Building the Kantorovich potential of four electrons on 11 sites of a square lattice

A finite lattice model has four electrons, at most one per site. The sites are A (2,0), B (1,1), C (2,1), D (0,2), E (1,2), F (2,2), G (3,2), H (1,3), J (2,3), K (3,3), L (2,4):

      A
    B C
  D E F G
    H J K
      L

The Coulomb pair energy 100/r is rounded to w = 100, 71, 50, 45, 35, 33, 32, 25 at squared distances r² = 1, 2, 4, 5, 8, 9, 10, 16. The mean occupations are ρ = A 0.15, B 0.25, C 0.2, D 0.35, E 0.5, F 0.35, G 0.2, H 0.95, J 0.45, K 0.25, L 0.35. A plan is a mixture of configurations (lists of occupied sites) with these means, and V is the least mean repulsion of any plan. No quantum state with these occupations has less.

The pair energies are
   B   C  D   E   F   G   H   J   K   L
A 71 100 35  45  50  45  32  33  32  25
B    100 71 100  71  45  50  45  35  32
C        45  71 100  71  45  50  45  33
D           100  50  33  71  45  32  35
E               100  50 100  71  45  45
F                   100  71 100  71  50
G                        45  71 100  45
H                           100  50  71
J                               100 100
K                                    71

Given any potential u on the sites, call a configuration's repulsion minus its sum of u its net energy. If c is the lowest of the 330 net energies, averaging gives V ≥ c + Σ u_i ρ_i. Start from the Hartree potential Σ_{j≠i} w_ij ρ_j, rounded: u = A 161, B 227, C 229, D 214, E 280, F 280, G 219, H 217, J 282, K 218, L 210. The lowest is BDGJ, with c = 310 − 227 − 214 − 219 − 282 = −632, so V ≥ −632 + 944.45 = 312.45.

If every lowest configuration has at most k electrons in a set S, but ρ(S) > k, raising u on S by δ gains δ(ρ(S) − k), until a fuller configuration ties. Each step scans many sets for an S with a large gain. It lists the configurations that are lowest, then one that ties with them soonest and its present net energy. A site written twice counts double, and is raised by 2δ.
1. S = H has ρ = 0.95 but gets none from BDGJ. BFHK has 1 there, at 348 − 227 − 280 − 217 − 218 = −594, so δ = 38. Now u = (161, 227, 229, 214, 280, 280, 219, 255, 282, 218, 210), c = −632, V ≥ 348.55.
2. S = EFHJ has ρ = 2.25 but gets at most 2 from BDGJ, BFHK. CEHJ has 3 there, at 437 − 229 − 280 − 255 − 282 = −609, so δ = 23. Now u = (161, 227, 229, 214, 303, 303, 219, 278, 305, 218, 210), c = −678, V ≥ 354.3.
3. S = ADGHL has ρ = 2 but gets 1 from BFHK, CEHJ. AEGJ has 2 there, at 315 − 161 − 303 − 219 − 305 = −673, so δ = 5. Now u = (166, 227, 229, 219, 303, 303, 224, 283, 305, 218, 215), c = −683, V ≥ 359.3.
4. S = ADEHKL has ρ = 2.55 but gets at most 2 from AEGJ, BFHK, BFHL, BGHJ, CEHJ. DFHK has 3 there, at 345 − 219 − 303 − 283 − 218 = −678, so δ = 5. Now u = (171, 227, 229, 224, 308, 303, 224, 288, 305, 223, 220), c = −693, V ≥ 362.05.
5. S = BDEHJKL has ρ = 3.1 but gets at most 3 from AEGJ, BFHK, BFHL, CEHJ, DFHK. BEJK has 4 there, at 396 − 227 − 308 − 305 − 223 = −667, so δ = 26. Now u = (171, 253, 229, 250, 334, 303, 224, 314, 331, 249, 246), c = −771, V ≥ 364.65.
6. S = ADEGHL has ρ = 2.5 but gets at most 2 from BEJK, BEJL, BFHK, BFHL, CEHJ, DEJK, DFHK. AEHJ has 3 there, at 381 − 171 − 334 − 314 − 331 = −769, so δ = 2. Now u = (173, 253, 229, 252, 336, 303, 226, 316, 331, 249, 248), c = −775, V ≥ 365.65.
7. S = DEHL has ρ = 2.15 but gets 2 from AEHJ, BEJL, BFHL, CEHJ, DEGJ, DEJK, DFHK. DEJL has 3 there, at 396 − 252 − 336 − 331 − 248 = −771, so δ = 4. Now u = (173, 253, 229, 256, 340, 303, 226, 320, 331, 249, 252), c = −783, V ≥ 366.25.
8. S = ABCDGHJKL has ρ = 3.15 but gets 3 from AEHJ, BEJL, BFHL, CEHJ, DEGJ, DEJK, DEJL, DFHK, DFHL. CDHJ has 4 there, at 356 − 229 − 256 − 320 − 331 = −780, so δ = 3. Now u = (176, 256, 232, 259, 340, 303, 229, 323, 334, 252, 255), c = −792, V ≥ 366.7.
9. S = GHJKL has ρ = 2.2 but gets 2 from AEHJ, BEJL, BFHL, CDHJ, CEHJ, DEGJ, DEJK, DEJL, DFHK, DFHL. EGHL has 3 there, at 356 − 340 − 229 − 323 − 255 = −791, so δ = 1. Now u = (176, 256, 232, 259, 340, 303, 230, 324, 335, 253, 256), c = −794, V ≥ 366.9.
10. S = BGHJK has ρ = 2.1 but gets at most 2 from AEHJ, BEJL, BFHL, CDHJ, CEHJ, DEGJ, DEJK, DEJL, DFHK, DFHL, EGHL. BEHK has 3 there, at 380 − 256 − 340 − 324 − 253 = −793, so δ = 1. Now u = (176, 257, 232, 259, 340, 303, 231, 325, 336, 254, 256), c = −796, V ≥ 367.
11. S = BDEFGHHJJKL has ρ = 5.05 but gets 5 from AEHJ, BEHK, BEJL, BFHL, CDHJ, CEHJ, DEGJ, DEJK, DFHK, EGHL. BDHJ has 6 there, at 382 − 257 − 259 − 325 − 336 = −795, so δ = 1. Now u = (176, 258, 232, 260, 341, 304, 232, 327, 338, 255, 257), c = −801, V ≥ 367.05.

The lowest configurations can now be mixed into ρ, and such a plan attains the bound:
probability | configuration | repulsion | sum of u
0.2 | DFHK | 50 + 71 + 32 + 71 + 71 + 50 = 345 | 1146
0.15 | AEHJ | 45 + 32 + 33 + 100 + 71 + 100 = 381 | 1182
0.15 | BFHL | 71 + 50 + 32 + 71 + 50 + 71 = 345 | 1146
0.15 | CDHJ | 45 + 45 + 50 + 71 + 45 + 100 = 356 | 1157
0.15 | EGHL | 50 + 100 + 45 + 45 + 45 + 71 = 356 | 1157
0.05 | BEHK | 100 + 50 + 35 + 100 + 45 + 50 = 380 | 1181
0.05 | BEJL | 100 + 45 + 32 + 71 + 45 + 100 = 393 | 1194
0.05 | CEHJ | 71 + 45 + 50 + 100 + 71 + 100 = 437 | 1238
0.05 | EGHJ | 50 + 100 + 71 + 45 + 71 + 100 = 437 | 1238
Hence V = 0.2·345 + 0.15·381 + 0.15·345 + 0.15·356 + 0.15·356 + 0.05·380 + 0.05·393 + 0.05·437 + 0.05·437 = 367.05, which is 105.32 below the mean field, Σ_{i<j} w_ij ρ_i ρ_j ≈ 472.37. Relative to that 105.32, the gap was 52% initially, 7.4% after step 3, 1.3% after step 6, 0.14% after step 9 and 0.047% after step 10.